Quantum Max Cut on a triangulated polyhedron with 10 vertices

On 10 qubits, hᵢⱼ = (1 − SWAPᵢⱼ)/2 projects on a singlet. Bound the top eigenvalue λ of Σ hᵢⱼ over the 24 edges 1–2, 1–4, 1–10, 2–3, 2–4, 2–8, 2–9, 2–10, 3–4, 3–8, 4–5, 4–6, 4–8, 4–10, 5–6, 5–7, 5–8, 6–7, 6–10, 7–8, 7–10, 8–9, 8–10, 9–10.

Bounds are rounded outwards (lower ones down, upper ones up). Percentages come from the printed bounds, and the share of λ that the matching achieves is rounded down.

Any state's score bounds λ from below. A maximum cut, {1,3,5,7,9,10} | {2,4,6,8}, misses 1–10, 2–4, 2–8, 4–6, 4–8, 5–7, 7–10, 9–10, and scores 16/2 as a product state. Singlets on the matching 1–10, 2–9, 3–8, 4–6, 5–7 leave 1/4 on the other edges, and score 5 + 19/4 = 9.75.

From above, a star of d edges has Σh ≤ (d+1)/2, so the positive parts of 2⟨h⟩ − 1 form a fractional matching. Its dual, yᵢ + yⱼ ≥ 1 with y = 1/2 on every vertex, gives λ ≤ (24 + 5)/2 = 14.5.

Squares of Hermitian operators are nonnegative, and expand by h² = h and {hᵢⱼ, hᵢₖ} = (hᵢⱼ + hᵢₖ − hⱼₖ)/2. Images are under the 6 symmetries generated by (1 3)(5 6)(8 10) and (1 9)(4 8)(6 7).
  (8 − 3(h₁,₂ + h₂,₃ + h₂,₄ + h₂,₈ + h₂,₉ + h₂,₁₀))² ≤ 64 − 16.5(h₁,₂ + h₂,₃ + h₂,₄ + h₂,₈ + h₂,₉ + h₂,₁₀) − 4.5(h₁,₄ + h₁,₁₀ + h₃,₄ + h₃,₈ + h₄,₈ + h₄,₁₀ + h₈,₉ + h₈,₁₀ + h₉,₁₀) (non-edges dropped), weight 4
  (3 − 2(h₁,₄ + h₁,₁₀ + h₄,₁₀))² = 9 − 6(h₁,₄ + h₁,₁₀ + h₄,₁₀), weight 8, 3 images
  (3 − 2(h₄,₅ + h₄,₆ + h₅,₆))² = 9 − 6(h₄,₅ + h₄,₆ + h₅,₆), weight 11, 3 images
The weighted sum is ≥ 0, with constant 4×64 + 3×8×9 + 3×11×9 = 769. Dropping non-edges, each coefficient of −h should reach 66:
  1–2, 2–3, 2–9: 4×16.5 = 66
  1–4, 1–10, 3–4, 3–8, 8–9, 9–10: 4×4.5 + 8×6 = 66
  2–4, 2–8, 2–10: 4×16.5 = 66
  4–5, 4–6, 5–8, 6–10, 7–8, 7–10: 11×6 = 66
  4–8, 4–10, 8–10: 4×4.5 + 8×6 = 66
  5–6, 5–7, 6–7: 11×6 = 66
So λ ≤ 769/66 < 11.6516.

Diagonalization certifies 10.65217 ≤ λ ≤ 10.65218. Measured from the lower end, the stars are 36% off and these squares 9.4%. At level k of a hierarchy, a semidefinite program finds the best sum of squares of degree-k polynomials in Paulis or swaps:
  Pauli level 1 (12 moments): λ ≤ 13.7624, 29% off
  swap level 1 (132 moments): λ ≤ 11.0146, 3.4% off
  Pauli level 2 (132 moments, 0.1 s): λ ≤ 10.8926, 2.3% off
  swap level 1 plus products of two edges (663 moments, 2 s): λ ≤ 10.65218, <0.001% off

Uncertified ⟨h⟩ at swap level 1 (in brackets, one of several top eigenstates, symmetrized), for one edge of each symmetry class: 0.63 (0.58) on 1–2, 0.52 (0.52) on 1–4, 0.19 (0.21) on 2–4, 0.49 (0.46) on 4–5, 0.33 (0.32) on 4–8, 0.50 (0.50) on 5–6. The relaxation puts 12.015 on the 36 pairs within {1…8,10}, where a total spin ≥ 1/2 allows (9 − 1)(9 + 3)/8 = 12. That constraint with its symmetry images gives 11.0124, closing 1% of the gap.

Total spin 5 scores 0. For each lower total spin S, the top eigenvalue, and its bound from swap level 1 with ⟨hS²⟩ = S(S+1)⟨h⟩ imposed:
  S = 4, irrep [9,1], dimension 10 − 1 = 9: x/2 ≈ 4.235, where x³ − 16x² + 77x − 112 = 0; bound 4.242
  S = 3, irrep [8,2], dimension 45 − 10 = 35: 7.351; bound 7.453
  S = 2, irrep [7,3], dimension 120 − 45 = 75: 9.406; bound 9.613
  S = 1, irrep [6,4], dimension 210 − 120 = 90: 10.546; bound 10.762
  S = 0, irrep [5,5], dimension 252 − 210 = 42: 10.652; bound 10.870
Only S = 0 and 1 have bounds reaching λ.

By the printed squares alone, the matching achieves 9.75/11.6516 ≥ 83.6% of λ.